How low can the energy of BaTiO₃ go?

102 nonrelativistic electrons move in the continuum among 5 fixed point nuclei: one of charge 56, one of charge 22 and three of charge 8. All Coulomb terms are included. E is the infimum of the ground-state energy, in hartrees, over all positions of the nuclei. Bound it by hand.

Final and intermediate bounds are rounded outwards (lower ones down, upper ones up) unless marked ≈, with the constant K rounded down. Gaps come from the printed bounds.

1. The united atom. Drop every repulsion, and give a nucleus of charge Z the share Z/102 of the kinetic energy. The Hamiltonian becomes an average of bare atoms of charge 102, whose shells fill as 2, 8, 18, 32, 42:
E ≥ −5202·(2 + 8/4 + 18/9 + 32/16 + 42/25) ≥ −50360.

2. The nearest nucleus. The potential is linear in each nuclear charge, so at worst each is 0 or 56. By Baxter's inequality the whole potential energy is at least −Σ 113/dᵢ, where dᵢ is electron i's distance from the nearest nucleus. The kinetic energy at density ρ is at least K∫ρ^(5/3) (Lieb–Thirring), with K = 2.23 (Frank, Hundertmark, Jex and Nam), and Kρ^(5/3) − Wρ ≥ −cW₊^(5/2) with c = 0.4(0.6/K)^(3/2). Here c ≤ 0.0559. For W = 113/d − 113/0.13, ∫W₊^(5/2) ≤ 5·(5π²/4)·113^(5/2)·√0.13 ≤ 3019000, so
E ≥ −0.0559·3019000 − 102·113/0.13 ≥ −257430.

3. Teller's theorem. By Lieb and Oxford, Σ 1/rᵢⱼ averages at least the Hartree energy D less 1.68∫ρ^(4/3). Since 1.68ρ^(4/3) ≤ 0.1ρ^(5/3) + 0.84²ρ/0.1, that costs 0.84²·102/0.1 ≤ 719.8 and leaves K = 2.13, with c ≤ 0.0599. What remains is a Thomas–Fermi functional, in which atoms never bind, so each nucleus can be treated alone. The tangent to D at a cloud that screens Z/r to W = Z/(r(1 + ar)²) costs 0.4Z²a, and ∫W^(5/2) = (35π²/32)Z^(5/2)/√a.
Ba, with a = 3.3: 0.4·56²·3.3 + 0.0599·(35π²/32)·56^(5/2)/√3.3 ≤ 12500
Ti, with a = 2.4: 0.4·22²·2.4 + 0.0599·(35π²/32)·22^(5/2)/√2.4 ≤ 1413
O, with a = 1.7: 0.4·8²·1.7 + 0.0599·(35π²/32)·8^(5/2)/√1.7 ≤ 133.3
So E ≥ −12500 − 1413 − 3·133.3 − 719.8 ≥ −15040.

4. Separate atoms as the trial state. For this bound, take the fillings 1s² 2p⁶ 2s² 3d¹⁰ 3s² 3p⁶ 4f¹⁴ 4s² 4p⁶ 4d⁶, 1s² 2p⁶ 2s² 3d¹⁰ 3s² and 1s² 2p⁶, which needn't be the atom's own. Average over determinants and drop exchange. By Newton's theorem each pair repels by at most ⟨1/r⟩ of its later member, so each subshell sees a point charge Z* and can be hydrogenic. Within a nodeless one there is a further factor 1 − C(4n, 2n)/16ⁿ, at most 5/8 for 1s, 0.73 for 2p, 0.78 for 3d and 0.81 for 4f. Some combination of hydrogenic 3d and 4d is orthogonal to the 3d already chosen, and serves as 4d with energy at most −Z*²/32; likewise for 2s, 3s, 3p, 4s and 4p.
Ba 1s²: Z* = 56 − 5/16 = 55.6875, energy −2·55.6875²/2 ≤ −3101
Ba 2p⁶: Z* = 56 − 2 − 2.5·0.73 = 52.175, energy −6·52.175²/8 ≤ −2041
Ba 2s²: Z* = 56 − 8 − 0.5 = 47.5, energy −2·47.5²/8 ≤ −564
Ba 3d¹⁰: Z* = 56 − 10 − 4.5·0.78 = 42.49, energy −10·42.49²/18 ≤ −1003
Ba 3s²: Z* = 56 − 20 − 0.5 = 35.5, energy −2·35.5²/18 ≤ −140
Ba 3p⁶: Z* = 56 − 22 − 2.5 = 31.5, energy −6·31.5²/18 ≤ −330
Ba 4f¹⁴: Z* = 56 − 28 − 6.5·0.81 = 22.735, energy −14·22.735²/32 ≤ −226
Ba 4s²: Z* = 56 − 42 − 0.5 = 13.5, energy −2·13.5²/32 ≤ −11
Ba 4p⁶: Z* = 56 − 44 − 2.5 = 9.5, energy −6·9.5²/32 ≤ −16
Ba 4d⁶: Z* = 56 − 50 − 2.5 = 3.5, energy −6·3.5²/32 ≤ −2.2
Ti 1s²: Z* = 22 − 5/16 = 21.6875, energy −2·21.6875²/2 ≤ −470.3
Ti 2p⁶: Z* = 22 − 2 − 2.5·0.73 = 18.175, energy −6·18.175²/8 ≤ −247.7
Ti 2s²: Z* = 22 − 8 − 0.5 = 13.5, energy −2·13.5²/8 ≤ −45.5
Ti 3d¹⁰: Z* = 22 − 10 − 4.5·0.78 = 8.49, energy −10·8.49²/18 ≤ −40.0
Ti 3s²: Z* = 22 − 20 − 0.5 = 1.5, energy −2·1.5²/18 = −0.25
O 1s²: Z* = 8 − 5/16 = 7.6875, energy −2·7.6875²/2 ≤ −59.09
O 2p⁶: Z* = 8 − 2 − 2.5·0.73 = 4.175, energy −6·4.175²/8 ≤ −13.07
Adding the atoms, E ≤ −7434.2 − 803.75 − 3·72.16 ≤ −8450.

Result: −15040 ≤ E ≤ −8450. Relative to the trial state's total binding, 8450, the gaps are 496% (united atom), 2947% (Baxter and Lieb–Thirring) and 78.0% (Teller). Step 1 isn't extensive: for 4 copies of BaTiO₃ the united atom gives −83232·(2 + 8/4 + 18/9 + 32/16 + 50/25 + 72/36 + 98/49 + 128/64) ≈ −1332000, below step 2's −1029720.